Onsager's lower bound for Am³⁸⁺

The americium ion Am³⁸⁺ has 57 electrons and a fixed nucleus, with H = Σᵢ(−½∇ᵢ² − 95/rᵢ) + W (continuum, nonrelativistic, atomic units), where W sums 1/rᵢⱼ over 1596 pairs. Bound its lowest energy E by replacing W with a one-electron potential.

Bounds are rounded outwards (lower ones down, upper ones up). Gaps and percentages come from the printed numbers.

The Hartree–Fock determinant [Kr] 4d¹⁰ 4f¹¹ ⁴I° gives E ≤ −26943. Its repulsion, 7120, is a spherical Hartree energy of 7524 less X = 404 for exchange and self-interaction. Dropping W leaves hydrogenic shells with 2, 8, 18 and 29 electrons, so E ≥ −95²(2/2 + 8/8 + 18/18 + 29/32) ≥ −35254.

Smear each electron into a unit cloud ∝ exp(−|x − xᵢ|²/s²). By Newton's theorem two clouds repel by at most 1/rᵢⱼ, and the 57 clouds minus any screening charge σ have positive Coulomb energy, a square that we drop. If σ is a sum of Gaussians with charges q and radii a,

W ≥ Σᵢu(rᵢ) − D,  u(r) = Σq erf(r/√(a² + s²))/r − 1/(√(2π)s),  D = ΣΣqq′/√(π(a² + a′²)).

The electrons are now independent, so E is at least the sum of the 57 lowest levels of −½∇² − 95/r + u, less D. One Gaussian, with q = 49.8, a = 0.15 and s = 0.043, makes u = 49.8 erf(r/√0.024349)/r − 1/(0.043√(2π)) and D = 49.8²/(0.15√(2π)) ≤ 6595.96. Sturm counts bound the levels from below, per electron: 1s² −4163.30, 2s² −798.64, 2p⁶ −792.80, 3s² −237.93, 3p⁶ −229.51, 3d¹⁰ −210.70, 4s² −109.20, 4p⁶ −104.57, 4d¹⁰ −94.68, 4f¹¹ −78.15, so E ≥ −21292.87 − 6595.96 ≥ −27889.

Mean radii run from 0.016 to 0.34, so let each electron take, at each r, the allowed s that makes u largest. Each row refits the parameters (the first four rows start from the later ones), and its gap is measured from −26943.

Gaussians in σ | total charge | allowed widths | E ≥ | gap | gap/X | seconds
1 | 49.8 | 0.043 | −27889 | 946 | 2.34 | 0.7
3 | 57.2 | 0.036 | −27625 | 682 | 1.69 | 0.7
4 | 56.9 | 0.022, 0.063 | −27426 | 483 | 1.20 | 0.8
4 | 56.94 | 0.018, 0.038, 0.085 | −27375 | 432 | 1.07 | 0.8
1 | 48.7 | all | −27721 | 778 | 1.93 | 0.4
2 | 55.1 | all | −27358 | 415 | 1.03 | 0.6
3 | 56.7 | all | −27330 | 387 | 0.958 | 2
4 | 56.6 | all | −27328 | 385 | 0.953 | 3

Of the first row's gap, more Gaussians alone remove 28%, free widths alone 18%, and both 59%.

With the single width 0.036, (q, a) = (5.1, 0.044), (16.1, 0.097), (36, 0.27) gives D ≤ 7123.61 and, per electron, the lower bounds 1s² −4102.89, 2s² −767.95, 2p⁶ −754.95, 3s² −234.31, 3p⁶ −224.86, 3d¹⁰ −203.71, 4s² −98.38, 4p⁶ −93.68, 4d¹⁰ −84.02, 4f¹¹ −70.51, so E ≥ −20500.91 − 7123.61 ≥ −27625.

The last row's (q, a) = (1.6, 0.015), (6.1, 0.043), (15.1, 0.11), (33.8, 0.27) gives D ≤ 7347.61 (the unrounded sum of self-energies near 68.1, 345, 827, 1688 and cross terms near 242, 246, 226, 880, 851, 1975). At a few radii, with one term for each Gaussian and the smeared electron's self-energy last, adding the terms as rounded:

r | best s | u(r) | screened charge 95 − ru
0.01 | 0.011 | 88 + 152 + 154 + 141 − 36 = 499 | 90.0
0.02 | 0.014 | 67 + 143 + 152 + 141 − 28 = 475 | 85.5
0.05 | 0.022 | 31.7 + 104.5 + 142.4 + 139.2 − 18.1 = 399.7 | 75.0
0.1 | 0.036 | 16.0 + 60.3 + 117.5 + 134.0 − 11.1 = 316.7 | 63.3
0.2 | 0.061 | 8.0 + 30.5 + 73.6 + 117.1 − 6.5 = 222.7 | 50.5
0.5 | 0.16 | 3.20 + 12.20 + 30.19 + 65.96 − 2.49 = 109.06 | 40.5
1 | 0.41 | 1.60 + 6.10 + 15.09 + 33.67 − 0.97 = 55.49 | 39.5

Its lowest levels, beside those of the bare nucleus:

subshell | electrons | −95²/2n² | level ≥ | running sum
1s | 2 | −4513 | −4028.77 | −8057.54
2s | 2 | −1128 | −751.15 | −9559.84
2p | 6 | −1128 | −731.14 | −13946.68
3s | 2 | −501 | −229.87 | −14406.42
3p | 6 | −501 | −219.74 | −15724.86
3d | 10 | −501 | −200.49 | −17729.76
4s | 2 | −282 | −93.51 | −17916.78
4p | 6 | −282 | −88.66 | −18448.74
4d | 10 | −282 | −79.52 | −19243.94
4f | 11 | −282 | −66.91 | −19979.95

So E ≥ −19979.95 − 7347.61 ≥ −27328, and the gap of 385 is 1.4% of the upper bound's size and 5.4% of the repulsion. Deleting each Gaussian in turn, without refitting, costs 65, 412, 1027 and 1839.

Evaluating each step in the determinant splits the gap (uncertified):

source | first row | last row
smearing | 425 | 169
square: clouds about their spherical mean | 267 | 212
square: that mean minus σ | 219 | 1
the rest: orbital relaxation, mesh and rounding | 35 | 3

The hole energy, u minus the potential of σ, stands in for exchange. Per electron:

orbital | ⟨r⟩ | s there | exchange | hole energy | ratio
1s | 0.016 | 0.012 | −33.5 | −51.0 | 1.5
2s | 0.066 | 0.027 | −14.0 | −24.3 | 1.7
2p | 0.056 | 0.024 | −14.0 | −27.0 | 1.9
3s | 0.16 | 0.051 | −7.19 | −13.1 | 1.8
3p | 0.16 | 0.051 | −7.07 | −13.8 | 2.0
3d | 0.13 | 0.043 | −6.94 | −14.6 | 2.1
4s | 0.34 | 0.098 | −3.83 | −7.05 | 1.8
4p | 0.34 | 0.098 | −3.67 | −7.18 | 2.0
4d | 0.33 | 0.095 | −3.40 | −7.26 | 2.1
4f | 0.31 | 0.090 | −3.20 | −7.33 | 2.3

Summed over the determinant's electrons, hole energies overshoot exchange by 35, 99, 129 and 112 in shells n = 1, 2, 3 and 4. The gap is 6.0 times the 4f orbital's binding energy, 64.4, far too coarse for ionization energies.